Bounds from concavity in the Hubbard model on a chain with hexagons and five sites per cell at n = 1

Spin-½ electrons move on an infinite one-dimensional lattice with sites A, B, C, D and E in each cell. Each cell's bonds, with the far end's cell offset in brackets, are of three types:
  α: A–B, B–C
  β: C–E, E–A(1)
  γ: D–E, E–D(1)
Coordination numbers are 2 for A, B, C and D, and 4 for E.

  H = −Σ_bonds t T_ij + Σ_sites (U/2) q_i²,

with T_ij = Σ_σ (c†_iσ c_jσ + h.c.) and q_i = n_i − 1. Here t = 1 and U = 12. There is n = 1 electron per site, and e is the ground-state energy per site. What do energy bounds at other values of U prove about w = ⟨∂H/∂U⟩ per site, in any ground state at U = 12?

Bounds on e and w are rounded outwards (lower ones down, upper ones up). Gaps come from the printed numbers.

Here w = 0.2⟨q_i² on A and C⟩ + 0.1⟨q_i² on B⟩ + 0.1⟨q_i² on D⟩ + 0.1⟨q_i² on E⟩, averaged over equivalent terms. The ground state at U = 12 is a trial state at any other U, so e(U) ≤ e(12) + (U − 12)w. A lower bound at a larger U therefore limits w from below, and one at a smaller U from above.

Lower bounds come from Anderson's argument. In a symmetry-averaged state equivalent terms have equal means, so one cell of H has the same mean as any cluster operator h with the same total coefficient for each type of term. That mean is at least the lowest level of h over all particle numbers. The equivalent sites are A ~ C. The coefficients are optimized on the sites B0 C0 D0 E0, and then on C0 E0 A1 B1 C1 D1 E1 A2, there with T_ij and S_i·S_j allowed on further pairs (S_i the spin at i), in 5 s a point. Sites are named by position, so B1 is site B of cell 1. Upper bounds are from matrix-product states of bond dimension up to 56. The gap between the two is given relative to the energy that the upper bound gains over uncorrelated sites, filled at random so as to minimize just the on-site terms. These have energy 0.

At U = 12, with sites numbered from 1 as listed, the coefficients on four sites round to
  h = −2 T_12 − 2 T_24 − 2 T_34 + 12 q_2² + 6 q_1² + 6 q_3² + 6 q_4².
With 0, 1, 2, … electrons the lowest levels are about 30.00, 16.84, 8.56, 2.49, −2.359, 2.49, 8.56, 16.84, 30.00. The proved minimum gives e ≥ −2.3592/5 ≥ −0.472.

At U = 24, the coefficients on four sites round to
  h = −2 T_12 − 2 T_24 − 2 T_34 + 24 q_2² + 12 q_1² + 12 q_3² + 12 q_4².
The levels are about 60.00, 35.36, 21.24, 9.26, −1.239, 9.26, 21.24, 35.36, 60.00. The proved minimum gives e ≥ −1.2392/5 ≥ −0.248.

The table's other lower bounds, including all those on 8 sites, come from separate certificates that are not shown. Unless stated otherwise, what follows uses the better lower bound in each row.
U | lower bound, 4 sites | lower bound, 8 sites | upper bound | gap
0 | −1.789 | −1.465 | – | –
3 | −1.180 | −0.874 | – | –
6 | −0.814 | −0.549 | −0.465 | 18%
9 | −0.602 | −0.385 | – | –
12 | −0.472 | −0.295 | −0.248 | 19%
18 | −0.327 | −0.200 | – | –
24 | −0.248 | −0.151 | −0.126 | 20%
36 | −0.167 | −0.101 | – | –
48 | −0.126 | −0.076 | – | –

The chords from U = 12 are:
  to 0: w ≤ (−0.248 + 1.465)/12 ≤ 0.102
  to 3: w ≤ (−0.248 + 0.874)/9 ≤ 0.070
  to 6: w ≤ (−0.248 + 0.549)/6 ≤ 0.051
  to 9: w ≤ (−0.248 + 0.385)/3 ≤ 0.046
  to 18: w ≥ (−0.200 + 0.248)/6 ≥ 0.008
  to 24: w ≥ (−0.151 + 0.248)/12 ≥ 0.008
  to 36: w ≥ (−0.101 + 0.248)/24 ≥ 0.006
  to 48: w ≥ (−0.076 + 0.248)/36 ≥ 0.004
So 0.008 ≤ w ≤ 0.046, from U = 24 and 9. The trial state has 0.020 (uncertified). With four sites the range is 0.003 to 0.095.

At U = 6 the best chords go to 12 and 3: w ≥ (−0.295 + 0.465)/6 ≥ 0.028 and w ≤ (−0.465 + 0.874)/3 ≤ 0.137, against 0.065 in the trial state.
At U = 24 the best chords go to 36 and 18: w ≥ (−0.101 + 0.126)/12 ≥ 0.002 and w ≤ (−0.126 + 0.200)/6 ≤ 0.013, against 0.005 in the trial state.
Thus w falls by at least 0.015 from U = 6 to 24. Concavity also fills in the table: e(15) is at least the average of −0.295 and −0.200, so at least −0.248, and at most −0.248 + 3 × (0.046) ≤ −0.110.